O(6) quantum rotors on the chain with third neighbours

Each site of the infinite chain with third neighbours (short bonds join i to i + 1, and long bonds i to i + 3) has a unit vector n with 6 components, whose squared angular momentum L² has levels l(l + 4). A site has 2 short bonds and 2 long bonds.
H = ½ Σ L_i² − 30 Σ_short n_i·n_j − 15 Σ_long n_i·n_j.
Bound the ground-state energy per site, e.

Bounds are rounded outwards (lower ones down, upper ones up). Gaps come from the printed bounds.

Write the coupling as −45n·γn, where the matrix γ has 1/3 on short bonds and 1/6 on long bonds. Then −1 ≤ γ ≤ 1, and dropping L² gives e ≥ −45. Next give each bond the share |γ_ij| of its ends' kinetic energy. Its ground state is rotation invariant, and there it is |γ_ij| times the pendulum L² − 90 cos θ, with cos θ = n_i·n_j, which is tridiagonal on the zonal harmonics C_l, since cos θ C_l = ((l + 4)C_(l+1) + l C_(l−1))/(2l + 4). Its off-diagonal entries are negative, so putting any positive numbers in place of the C_l bounds it by the least ratio of a row's value to its C_l. Successive ratios C_l/C_(l−1) = 0.672, 0.576, 0.495, 0.427, 0.371, 0.326, 0.297, 0.352, 1, 1, … give at least −60.54. The shares add up to ½ per site, so e ≥ −30.270.

Completing a square gives L_i² ≥ div F_i − F_i² for any tangent field F_i. For a matrix B = b(γ), let F_i be the part of (Bn)_i tangent to the sphere, and s = n_i·(Bn)_i. Then L_i² ≥ 5(B_ii − s) + s² − (Bn)_i², and s² − 5s ≥ −25/4. What is left of H is a quadratic form in unit vectors, which its extreme eigenvalue bounds, so
e ≥ (5/2) tr b − 25/8 − ½ max(b² + 90γ),
with the trace taken per site and the maximum over −1 ≤ γ ≤ 1. Closed walks, with steps u = 1/3 and v = 1/6, give tr γ² = 2u² + 2v² = 5/18, tr γ⁴ = 6u⁴ + 8u³v + 24u²v² + 6v⁴ = 131/648 and tr γ⁶ = 20u⁶ + 60u⁵v + 180u⁴v² + 120u³v³ + 180u²v⁴ + 20v⁶ ≈ 0.167, while tr γ = tr γ³ = tr γ⁵ = 0.
b = 7.42 − 6.06γ has tr b = 7.42 and b² + 90γ = 55.0564 + 0.0696γ + 36.7236γ² ≤ 91.85, so e ≥ −30.500.
b = 9.36 − 5.79γ − 2.89γ² has tr b ≈ 8.55722 and b² + 90γ = 87.6096 − 18.3888γ − 20.5767γ² + 33.4662γ³ + 8.3521γ⁴ ≤ 90.463, so e ≥ −26.964.
b = 9.5 − 4.73γ − 2.55γ² − 1.74γ³ has tr b ≈ 8.79167 and b² + 90γ = 90.25 + 0.13γ − 26.0771γ² − 8.937γ³ + 22.9629γ⁴ + 8.874γ⁵ + 3.0276γ⁶ ≤ 90.251, so e ≥ −26.272.
The spherical model's b = √(90 − 90γ) has tr b ≥ 8.9692 by Gauss quadrature, so e ≥ −25.702, which is the spin-wave energy less 25/8.

From above, independent rotors with |ψ|² = exp(κ cos θ) have ⟨cos θ⟩ = m(κ) = I₃(κ)/I₂(κ) and energy (5/8)κm − 45m². At κ = 17, m = 0.85982 and e ≤ −24.132. If |ψ|² is the distribution of the directions of correlated Gaussian vectors, the bound is only −22.718.

The table collects the lower bounds, by the degree of b. Gaps to −24.132 are relative to the best trial state's zero-point energy, −24.132 + 45 = 20.868.
method | e ≥ | gap | seconds
single bonds | −30.270 | 29% | –
degree 1 | −30.500 | 31% | 0.005
degree 2 | −26.964 | 14% | 0.009
degree 3 | −26.272 | 10% | 0.01
degree 5 | −25.972 | 8.8% | 0.02
degree 8 | −25.809 | 8.0% | 0.1
square root | −25.702 | 7.5% | 0.2
So −25.702 ≤ e ≤ −24.132. Second-order perturbation theory gives −(900 + 225)/30 ≈ −37.500, below the proved floor. Spin waves give −45 + 5/2 × 8.969 ≈ −22.58, above a trial state.

With N components, the coupling scaled as N(N − 1), and the better lower bound's gap relative to the size of the upper bound:
N | factor | e ≥ (bonds) | e ≥ (square root) | e ≤ | state | gap
2 | 1/15 | −2.169 | −1.968 | −1.835 | product | 7.2%
3 | 0.2 | −6.26 | −5.49 | −5.14 | product | 6.8%
5 | 2/3 | −20.31 | −17.36 | −16.28 | product | 6.6%
9 | 2.4 | −71.88 | −60.42 | −56.77 | product | 6.4%
16 | 8 | −237.58 | −197.86 | −189.34 | Gaussian | 4.5%
32 | 496/15 | −976.20 | −808.70 | −791.23 | Gaussian | 2.2%